The best order of 4 unequal ions in a linear harmonic trap

4 classical particles move on the x axis: 2 of kind A (charge q = 1, trap energy 0.5x²), 1 of kind B (charge q = 6, trap energy 0.5x²) and 1 of kind C (charge q = 9, trap energy 0.5x²). A pair at distance r adds qq′/r. Find the order in the ground state, and enclose its energy E₀.

Bounds, including the cost of other orders, are rounded outwards (lower ones down, upper ones up), and the closest rival's energy down and its slack up. Percentages come from the printed bounds.

Clusters first. Write each trap energy as kx²/2. The k total 4, so Lagrange's identity bounds the trap energy below by Σ_pairs kk′r²/8, and each pair can be minimized alone.
pair | number | energy | best r | minimum
AA | 1 | (1/8)r² + 1/r | 1.587 | 0.9449
AB | 2 | (1/8)r² + 6/r | 2.884 | 3.1201
AC | 2 | (1/8)r² + 9/r | 3.302 | 4.0885
BC | 1 | (1/8)r² + 54/r | 6 | 13.5000
So E₀ ≥ 28.86. The sum of a triple's three such pair energies has the minimum (certified as below) AAB 7.519 (×1), AAC 9.457 (×1), BAC 20.713 (×2). Each pair lies in 2 triples, and dividing the total by 2 gives E₀ ≥ 29.20.

In a fixed order each pair energy is convex in x′ − x, so it lies above its tangent at trial positions, a constant force qq′/r². The particles then decouple. With G the net force on one from the others, minimizing kx²/2 − Gx gives E ≥ E_trial − Σ (kx − G)²/(2k) for that whole order. Take BAAC at −3, −0.6, 0.4, 3.2. For each later particle, a row gives the distance, the pair energy and the force on that particle.
B₁ | 2.4, 2.5, 1.042 | 3.4, 1.7647, 0.519 | 6.2, 8.7097, 1.405
A₂ | 1, 1, 1 | 3.8, 2.3684, 0.623
A₃ | 2.8, 3.2143, 1.148
particle | G | kx | slack
B₁ | −2.966 | −3 | 0.00058
A₂ | −0.581 | −0.6 | 0.00018
A₃ | 0.371 | 0.4 | 0.00042
C₄ | 3.176 | 3.2 | 0.00029
The rows' pair energies sum to 12.9744 + 3.3684 + 3.2143, and the trap adds 9.8800. The minimum for BAAC is therefore in [29.4356, 29.4371].

trial for BAAC | lower | upper | gap/E₀
equal spacing 2.1 from −3.15, matched to the equilibrium | 25.9 | 30.8 | 17%
equilibrium rounded to 0.1 | 29.4356 | 29.4371 | 0.0051%
equilibrium rounded to 0.01 | 29.436643 | 29.436680 | 0.00013%
equilibrium rounded to 0.001 | 29.4366582 | 29.4366607 | 8.5×10⁻⁶%
Measured from the final upper bound, the cluster bounds leave 2.0% and 0.80%.

The closest rival, ABAC, taken at −2.9, −1.3, 0.6, 3.5, has the unbalanced forces 0.255, −0.362, 0.074, 0.134, so it can't go below its energy less its slack, 34.308 − 0.110 = 34.198. Certifying all 6 orders (up to reflection) at their equilibria, in interval arithmetic, took under 0.01 s.
rank | order | spacings | E, at least
1 | BAAC | 2.39, 0.99, 2.80 | 29.4366601
2 | ABAC | 1.53, 1.94, 2.93 | 34.29
3 | ACAB | 1.77, 2.23, 2.53 | 35.98
4 | AABC | 0.90, 1.56, 3.95 | 36.14
5 | AACB | 0.91, 1.83, 3.83 | 38.06
6 | ABCA | 1.45, 3.49, 1.70 | 42.10
The first equilibrium's energy is at most 29.4366602. So 29.4366601 ≤ E₀ ≤ 29.4366602, and the ground state is BAAC. Any inequivalent order costs at least 4.8 more, about 16% of E₀.